Confining the equilibrium size of ¹A₁ in two electrons on charges 1, 1 and 1/2 (equilateral triangle)

Two electrons move in the continuum around fixed point charges: X(1), X(2) and X(3) form an equilateral triangle of side R. In atomic units Ĥ = h₁ + h₂ + 1/r₁₂ + C/R, with h = −∇²/2 − 1/r_X(1) − 1/r_X(2) − (1/2)/r_X(3). Here C/R is the centres' exact repulsion, so C is 2·(1/2)/1 + 1/1 = 2. The point group is C2v, with X(1) at (0, 0.50, −0.17)R, X(2) at (0, −0.50, −0.17)R and X(3) at (0, 0, 0.69)R. E(R) is the lowest level in ¹A₁ (totally symmetric). Where is its minimum, with the shape held fixed?

Bounds are rounded outwards (lower ones down, upper ones up), and each chord's constant term comes from its rounded slope. Gaps and percentages come from the printed numbers, and the gaps are rounded up.

At each size, h is replaced by certified lower bounds on its levels, and 1/r₁₂ by the smaller (Q r₁₂ Q)⁻¹ on a set Q of orbital pairs. That is Bazley's lower bound on E, and it also gives a ρ below the next level. A normalized ψ of K correlated Gaussians gives the upper bound λ, with residual r = (Ĥ − λ)ψ. For a shift c that makes Ĥ + c positive, (Ĥ − E)(Ĥ − ρ)/(Ĥ + c) ≥ 0. This weighted form of Temple's inequality puts E within the gap μ(ρ + c)/(ρ − λ) of λ, for a certified μ ≥ ⟨r|(Ĥ + c)⁻¹|r⟩, rounded up far enough to cover the rounding of λ. An uncertified scan with a small basis locates the well and guides the choice of sizes. At R = 1.61, where ρ = −0.597 and c = 3.658:

K | λ | weighted gap
8 | −1.1855 | 0.00941·3.061/0.5885 ≤ 0.0490
16 | −1.18878 | 0.00161·3.061/0.59178 ≤ 0.00833
32 | −1.18934 | 0.000303·3.061/0.59234 ≤ 0.00157
64 | −1.189445 | 3.18×10⁻⁵·3.061/0.592445 ≤ 0.000165
128 | −1.1894558 | 3.42×10⁻⁶·3.061/0.5924558 ≤ 0.0000177
256 | −1.18945687 | 4.46×10⁻⁷·3.061/0.59245687 ≤ 0.00000231

The well's lowest upper bound is U = −1.18945687, at R = 1.61. Other sizes, each with its own c, can do with fewer Gaussians where they lie well above that:

R | Bazley | ρ | K | λ | weighted gap | best lower bound L | seconds
0.45 | 0.4263 | 1.595 | 8 | 0.4759 | 0.00991·6.551/1.1191 ≤ 0.0581 | 0.4263 | 3.7
1 | −1.0760 | −0.233 | 16 | −1.04114 | 0.00165·3.867/0.80814 ≤ 0.00790 | −1.04904 | 3.8
1.41 | −1.2060 | −0.528 | 64 | −1.180133 | 3.15×10⁻⁵·3.154/0.652133 ≤ 0.000153 | −1.180286 | 6.8
1.555 | −1.2129 | −0.581 | 128 | −1.1888182 | 3.80×10⁻⁶·3.033/0.6078182 ≤ 0.0000190 | −1.1888372 | 17
1.596 | −1.2133 | −0.593 | 256 | −1.18940734 | 4.49×10⁻⁷·3.054/0.59640734 ≤ 0.00000230 | −1.18940964 | 46
1.607 | −1.2128 | −0.597 | 256 | −1.18945238 | 4.55×10⁻⁷·3.059/0.59245238 ≤ 0.00000235 | −1.18945473 | 44
1.61 | −1.2126 | −0.597 | 256 | −1.18945687 | 4.46×10⁻⁷·3.061/0.59245687 ≤ 0.00000231 | −1.18945918 | 51
1.618 | −1.2125 | −0.599 | 256 | −1.18945286 | 4.64×10⁻⁷·3.065/0.59045286 ≤ 0.00000241 | −1.18945527 | 47
1.628 | −1.2123 | −0.602 | 256 | −1.18941593 | 4.75×10⁻⁷·3.07/0.58741593 ≤ 0.00000249 | −1.18941842 | 48
1.67 | −1.2125 | −0.613 | 128 | −1.1888960 | 3.62×10⁻⁶·2.89/0.5758960 ≤ 0.0000182 | −1.1889142 | 16
1.82 | −1.2039 | −0.644 | 64 | −1.183146 | 3.45×10⁻⁵·2.738/0.539146 ≤ 0.000176 | −1.183322 | 6.2
2.4 | −1.1485 | −0.706 | 32 | −1.13486 | 0.000312·2.461/0.42886 ≤ 0.00180 | −1.13666 | 4.5
4.3 | −1.0215 | −0.768 | 8 | −1.0151 | 0.00473·2.287/0.2471 ≤ 0.0438 | −1.0215 | 4.5
9 | −1.0009 | −0.693 | 8 | −0.99990 | 0.000689·2.545/0.30690 ≤ 0.00572 | −1.0009 | 4.3
19 | −1.0005 | −0.659 | 8 | −0.99974 | 0.000655·2.716/0.34074 ≤ 0.00523 | −1.0005 | 3.6

Scaling lengths by R turns R²Ĥ into a kinetic energy plus R times a fixed potential, so R²E is concave and lies above its chords. Between sizes a and b, R²(E − U) is therefore at least its own chord less |U|(R − a)(b − R). Give each size with L > U the reach w = R√((L − U)/|U|), rounded down. By Cauchy–Schwarz, E stays above U between two sizes whose reaches add up to more than the step between them:

R | L − U | w | w + next w, against the step
0.45 | 1.61575687 | 0.524 | 0.867 > 0.55
1 | 0.14041687 | 0.343 | 0.466 > 0.41
1.41 | 0.00917087 | 0.123 | 0.1584 > 0.145
1.555 | 0.00061967 | 0.0354 | 0.0454 > 0.041
1.596 | 0.00004723 | 0.01 | 0.01215 > 0.011
1.607 | 0.00000214 | 0.00215 | —
1.61 | −0.00000231 | no reach | —
1.618 | 0.00000160 | 0.00187 | 0.01112 > 0.01
1.628 | 0.00003845 | 0.00925 | 0.04485 > 0.042
1.67 | 0.00054267 | 0.0356 | 0.1656 > 0.15
1.82 | 0.00613487 | 0.13 | 0.635 > 0.58
2.4 | 0.05279687 | 0.505 | 2.115 > 1.9
4.3 | 0.16795687 | 1.61 | 5.19 > 4.7
9 | 0.18855687 | 3.58 | 11.15 > 10
19 | 0.18895687 | 7.57 | —

For small R, uniting the centres and dropping the electrons' repulsion (1s², charge 5/2) gives E ≥ −6.25 + 2/R, which is at least 0.41 up to R = 0.3. Its reach there is 0.347, and 0.871 > 0.15 joins it to R = 0.45. For large R, the lowest level of h is above −0.5791 at R = 19 and never falls on stretching (Lieb and Simon), so from there on E ≥ −1.1582 > U. Over all R, then, E is lowest between R = 1.607 and 1.618 (±0.34%). The chords there, rounded down to R²E ≥ 3.08361937 − 3.83032082R and 3.09645737 − 3.83829473R, keep E above −1.1894592 and −1.1894647, so that minimum is in [−1.1894647, −1.18945687]. The minimum is between 0.18945687 and 0.1894647 below separated centres with one 1s electron on a charge 1 and one 1s electron on another charge 1 (−1/2 − 1/2 = −1), a depth known to ±0.0021%. Other ways of breaking up, or of changing shape, may lie lower. Bazley's bounds alone first exceed U at R = 1 and 2.4, going outwards.